Exactly solvable pieces for the spin-5/2 Heisenberg model on the pyrochlore lattice

Spins 5/2 sit on the infinite pyrochlore lattice (corner-sharing tetrahedra). Its 3D cell has four sites (A1 to A4), and A2(0,0,−1) is A2 shifted by (0,0,−1) cells. Each cell's twelve bonds are equivalent, with J = 1: A1–A2, A1–A2(0,0,−1), A1–A3, A1–A3(1,0,0), A1–A4, A1–A4(0,1,0), A2–A3, A2–A3(1,0,1), A2–A4, A2–A4(0,1,1), A3–A4, A3–A4(−1,1,0).
H = Σ J Sᵢ·Sⱼ counts each bond once, with ħ = 1. Bound the ground-state energy per site, e.

Decimal bounds are rounded outwards (lower ones down, upper ones up). Gaps and percentages come from the printed numbers.

Let c be the mean of ⟨S·S⟩ over the bonds. There are 3 bonds per site, so e = 3c. An operator inequality on a small piece, averaged over its symmetry copies, constrains c in any state. Minimizing e under such constraints gives a lower bound. A piece's sites are numbered as listed, and a sum of spins shares its letter with its quantum number.

Single bonds allow −35/4 ≤ c ≤ 25/4, so e ≥ −105/4, with the optimum c = −35/4.

Stars.
(a) On the six-arm star {A1, A2, A3, A4, A2(0,0,−1), A3(1,0,0), A4(0,1,0)}, K = S₂+…+S₇ and T = S₁+K give S₁·K = (1/2)T(T+1) − (1/2)K(K+1) − 35/8, with minimum −40 at (K, T) = (15, 25/2) (next −75/2 at (14, 23/2), then −35 at (13, 21/2)). Its six bonds give 6c ≥ −40, which the last optimum's −105/2 violates.
By (a), e = (1/2)(6c) ≥ −20, now at c = −20/3.

Simplices.
(b) On the tetrahedron {A1, A2, A3, A4}, T = S₁+S₂+S₃+S₄ gives S₁·S₂ + S₁·S₃ + S₁·S₄ + S₂·S₃ + S₂·S₄ + S₃·S₄ = (1/2)T(T+1) − 35/2, with minimum −35/2 at T = 0 (next −33/2 at 1, then −29/2 at 2). Its six bonds give 6c ≥ −35/2, which the last optimum's −40 violates.
By (b), e = (1/2)(6c) ≥ −35/4, now at c = −35/12.

Complete multipartite pieces.
(c) On the square {A1, A2, A3, A4} (opposite corners first), K = S₁+S₂, L = S₃+S₄ and T = K+L give K·L = (1/2)T(T+1) − (1/2)L(L+1) − (1/2)K(K+1), with minimum −30 at (K, L, T) = (5, 5, 0) (next −29 at (5, 5, 1)). Its four bonds give 4c ≥ −30, which the last optimum's −35/3 satisfies.
They gain nothing, as c = −35/12 still satisfies the one inequality kept for these pieces.

Pieces with weighted inner bonds.
(d) On the 7-site piece {A1, A2, A3, A4, A2(0,0,−1), A3(1,0,0), A4(0,1,0)}, K = S₂+S₃+S₄, L = S₅+S₆+S₇, M = K+L and T = S₁+M give 7S₁·M + 5(S₅·S₆ + S₅·S₇ + S₆·S₇) + 5(S₂·S₃ + S₂·S₄ + S₃·S₄) = (7/2)T(T+1) − (7/2)M(M+1) + (5/2)L(L+1) + (5/2)K(K+1) − 1295/8, with minimum −385/2 at (K, L, M, T) = (5/2, 5/2, 5, 5/2), (5/2, 7/2, 6, 7/2) and (7/2, 7/2, 7, 9/2) (next −375/2), up to swapping like groups of sites. Its twelve bonds, counted with their weights, give 72c ≥ −385/2, which the last optimum's −210 violates.
By (d), e = (1/24)(72c) ≥ −385/48, now at c = −385/144.

Trial states give upper bounds.
Put A3 and A4 down and A1 and A2 up in every cell. Then 8 of 12 bonds are antiparallel, so c = −25/12 and e ≤ −25/4 = −6.25.
On each antiparallel bond, with i up and j down, now apply exp(−2iθ SˣᵢSʸⱼ), and write s = sin θ, u = cos θ. These gates commute, and a partner of spin S shortens a site's mean spin by u^(2S). Summing 2S over a site's partners gives m = 20. With g = uᵐ⁻¹, a gated bond's ⟨S·S⟩ is multiplied by gᵢgⱼ + s(gᵢ + gⱼ), and any other's by u^(2S) for each partner that its ends don't share:
  c = (25/12)u²⁰ − (25/6)u³⁸ − (25/3)su¹⁹
At s = 0.07, c ≈ −2.36866 and e ≤ −7.1059.

Each row keeps the pieces above it, except in the last column. Gaps run from the exact fractions above to the −7.1059 of the gated state, relative to its magnitude.
pieces added | inequalities kept for these pieces (the strongest for each left side) | e ≥ | gap | e ≥ from these and single bonds
single bonds | 2 | −26.2500 | 269% | −26.2500
stars | 1 | −20.0000 | 181% | −20.0000
simplices | 1 | −8.7500 | 23% | −8.7500
complete multipartite pieces | 1 | −8.7500 | 23% | −22.5000
pieces with weighted inner bonds | 2 | −8.0209 | 13% | −8.0209
The last column also rests on:
  for complete multipartite pieces, e = (3/4)(4c) ≥ −45/2
Of the inequalities kept in all rows together, one isn't printed above, as no bound in the table needs it.

So −8.0209 ≤ e ≤ −7.1059.